Squares of differential operators for a quartic dispersion

(a) On the line, with p = −i d/dx, let H = p⁴ + px²p + 6p² + x². Enclose E₀, the infimum of ⟨H⟩.
(b) As in (a), with H = p⁴ + px²p + 6p² + 3x².
(c) As in (a), with H = p⁴ + px²p + 6p² + 6x².

Bounds are rounded outwards (lower ones down, upper ones up). Gaps and percentages come from the rounded numbers as printed.

(a) H is real, so take ψ real. Products are reduced by parts: ∫fψψ′ = −½∫f′ψ², ∫fψ′ψ″ = −½∫f′ψ′² and ∫fψψ″ = ∫(½f″ψ² − fψ′²).

The squares
  ‖ψ″ + (1/4)ψ‖² = ⟨p⁴ − (1/2)p² + 1/16⟩
  ‖xψ′‖² = ⟨px²p⟩
  (13/2)‖ψ′ + (5/13)xψ‖² = ⟨(13/2)p² + (25/26)x² − 5/2⟩
  (1/26)‖xψ‖² = ⟨(1/26)x²⟩
add up to ⟨H − 39/16⟩, so E₀ ≥ 39/16 > 2.437.

Mixing xψ′ into the squares does better:
  ‖ψ″ + xψ′ + (3/5)ψ‖² = ⟨p⁴ + px²p − (11/5)p² − 6/25⟩
  (41/5)‖ψ′ + (14/41)xψ‖² = ⟨(41/5)p² + (196/205)x² − 14/5⟩
  (9/205)‖xψ‖² = ⟨(9/205)x²⟩
These add up to ⟨H − 76/25⟩, so E₀ ≥ 76/25 = 3.04.

The state e^(−x²/6) has ⟨p⁴⟩ = 1/12, ⟨px²p⟩ = 3/4, ⟨p²⟩ = 1/6 and ⟨x²⟩ = 3/2, so E₀ ≤ 1/12 + 3/4 + 1 + 3/2 = 10/3 < 3.334.

So 3.040 ≤ E₀ ≤ 3.334, a gap of 11% of the height above the least value of H's Weyl symbol (2.78). Numerically (uncertified) E₀ ≈ 3.2798. On the same scale the lower bounds 2.437 and 3.040 miss it by 30% and 8.6%, and the upper by 1.9%.

(b) The squares
  ‖ψ″ + (1/2)ψ‖² = ⟨p⁴ − p² + 1/4⟩
  ‖xψ′‖² = ⟨px²p⟩
  7‖ψ′ + (9/14)xψ‖² = ⟨7p² + (81/28)x² − 9/2⟩
  (3/28)‖xψ‖² = ⟨(3/28)x²⟩
add up to ⟨H − 17/4⟩, so E₀ ≥ 17/4 = 4.25.

Mixing xψ′ into the squares does better:
  ‖ψ″ + xψ′ + (2/3)ψ‖² = ⟨p⁴ + px²p − (7/3)p² − 2/9⟩
  (25/3)‖ψ′ + (3/5)xψ‖² = ⟨(25/3)p² + 3x² − 5⟩
These add up to ⟨H − 47/9⟩, so E₀ ≥ 47/9 > 5.222.

The state e^(−x²/3) has ⟨p⁴⟩ = 1/3, ⟨px²p⟩ = 3/4, ⟨p²⟩ = 1/3 and ⟨x²⟩ = 3/4, so E₀ ≤ 1/3 + 3/4 + 2 + 9/4 = 16/3 < 5.334.

So 5.222 ≤ E₀ ≤ 5.334, a gap of 2.3% of the height above the least value of H's Weyl symbol (4.81). Numerically (uncertified) E₀ ≈ 5.3070. On the same scale the lower bounds 4.250 and 5.222 miss it by 22% and 1.8%, and the upper by 0.56%.

(c) The squares
  ‖ψ″ + (3/5)ψ‖² = ⟨p⁴ − (6/5)p² + 9/25⟩
  ‖xψ′‖² = ⟨px²p⟩
  (36/5)‖ψ′ + (8/9)xψ‖² = ⟨(36/5)p² + (256/45)x² − 32/5⟩
  (14/45)‖xψ‖² = ⟨(14/45)x²⟩
add up to ⟨H − 151/25⟩, so E₀ ≥ 151/25 = 6.04.

Mixing xψ′ into the squares does better:
  ‖ψ″ + xψ′ + ψ‖² = ⟨p⁴ + px²p − 3p²⟩
  9‖ψ′ + (22/27)xψ‖² = ⟨9p² + (484/81)x² − 22/3⟩
  (2/81)‖xψ‖² = ⟨(2/81)x²⟩
These add up to ⟨H − 22/3⟩, so E₀ ≥ 22/3 > 7.333.

The state e^(−3x²/8) has ⟨p⁴⟩ = 27/64, ⟨px²p⟩ = 3/4, ⟨p²⟩ = 3/8 and ⟨x²⟩ = 2/3, so E₀ ≤ 27/64 + 3/4 + 9/4 + 4 = 475/64 < 7.422.

So 7.333 ≤ E₀ ≤ 7.422, a gap of 1.3% of the height above the least value of H's Weyl symbol (6.87). Numerically (uncertified) E₀ ≈ 7.3689. On the same scale the lower bounds 6.040 and 7.333 miss it by 19% and 0.52%, and the upper by 0.77%.